Bottom of the lowest band, from local energies, in an oblique lattice with plane group p2

A particle in the infinite continuum has H = −∇² + V, where

V = 0.4 C₁ − 0.3 C₂
C₁ = cos x
C₂ = cos(x + y)

The coordinates are the phases bᵢ·r of the cell's reciprocal basis, so ∇² = ∂x² + 0.5∂x∂y + 1.25∂y², with energies in units of ħ²b₁²/2m. Reciprocal vectors G = (h, j) have integer entries, and |G|² = h² + 0.5hj + 1.25j². Bound the least energy E₀, which is measured from V's mean.

Bounds are rounded outwards (lower ones down, upper ones up). Percentages come from the printed numbers.

Term by term, V ≥ v = −(0.4×1 + 0.3×1) = −0.7. To improve on E₀ ≥ −0.7, write H = (∇ + ∇S)†·(∇ + ∇S) + ε, with S real and periodic. Here ε = V + ∇²S − |∇S|² is the local energy of exp(−S). The first term is nonnegative and annihilates exp(−S), so min ε ≤ E₀ ≤ max ε (Barta).

Build S from C₁ and C₂. Each symmetrized wave C below has −∇²C = tC, so its coefficient in ∇Cᵢ·∇Cⱼ is that in CᵢCⱼ times (tᵢ + tⱼ − t)/2.

wave | t | size at most
C₁ | 1 | 1
C₂ | 2.75 | 1
C₃ = cos y | 1.25 | 1
C₄ = cos 2x | 4 | 1
C₅ = cos(2x + y) | 6.25 | 1
C₆ = cos(2x + 2y) | 11 | 1

C₁² = 1/2 + (1/2) C₄, so |∇C₁|² = 1/2 − (1/2) C₄
C₁C₂ = (1/2) C₃ + (1/2) C₅, so ∇C₁·∇C₂ = (5/8) C₃ − (5/8) C₅
C₂² = 1/2 + (1/2) C₆, so |∇C₂|² = 11/8 − (11/8) C₆

For S = s₁C₁ + s₂C₂, ε has mean −0.5 s₁² − 1.375 s₂², and its terms include C₁ times 0.4 − s₁ and C₂ times −0.3 − 2.75 s₂.

The coefficients 0.4 and −6/55 would make ∇²S cancel V. Tuned for a term-by-term estimate, S = 0.36 C₁ − 0.11 C₂ gives
ε = −0.0814375 + 0.04 C₁ + 0.0025 C₂ + 0.0495 C₃ + 0.0648 C₄ − 0.0495 C₅ + 0.0166375 C₆.
The waves add up to at most 0.22294 in size, so E₀ ≥ −0.3044.

Tuned for the true minimum, S = 0.27 C₁ − 0.096 C₂ gives
ε = −0.049122 + 0.13 C₁ − 0.036 C₂ + 0.0324 C₃ + 0.03645 C₄ − 0.0324 C₅ + 0.012672 C₆.
Subdivision proves −0.2081 ≤ ε ≤ 0.167 everywhere.

Since min ε is concave in S, it can be maximized numerically, and then proved by subdivision. The listed waves join S in order of their terms' sizes in the last ε above. The shortfall is measured from the upper end of −0.09252499 ≤ E₀ ≤ −0.09252498, which Ritz's method and a Schur complement give in 454 fully symmetric functions (the ground state is positive, so it has that symmetry).

waves in S | rounded coefficients of C₁, C₂ | E₀ ≥ | relative shortfall | time
C₁ and C₂ | 0.27, −0.095 | −0.2081 | 125% | 36 ms
+ C₃, C₄ | 0.35, −0.091 | −0.1350 | 46% | 24 ms
+ C₅, C₆ | 0.37, −0.10 | −0.1102 | 19% | 42 ms
+ 6 more from the previous row's ε | 0.39, −0.10 | −0.0958 | 3.5% | 70 ms
+ 12 more from the previous row's ε | 0.39, −0.10 | −0.09273 | 0.22% | 0.1 s
+ 24 more from the previous row's ε | 0.39, −0.10 | −0.0925296 | 0.0050% | 0.4 s

Add one wave to C₁ and C₂ and optimize again. C₃ with a rounded coefficient of 0.053 gives E₀ ≥ −0.1533 (removing 47% of the shortfall), C₄ with 0.017 gives −0.1681 (35%), C₅ with −0.012 gives −0.1551 (46%) and C₆ with 0.0033 gives −0.1813 (23%).

Second-order perturbation theory gives −0.4²×(1/2)/1 − 0.3²×(1/2)/2.75 ≈ −0.09636, which is provably too low, by about 4.1% of |E₀|.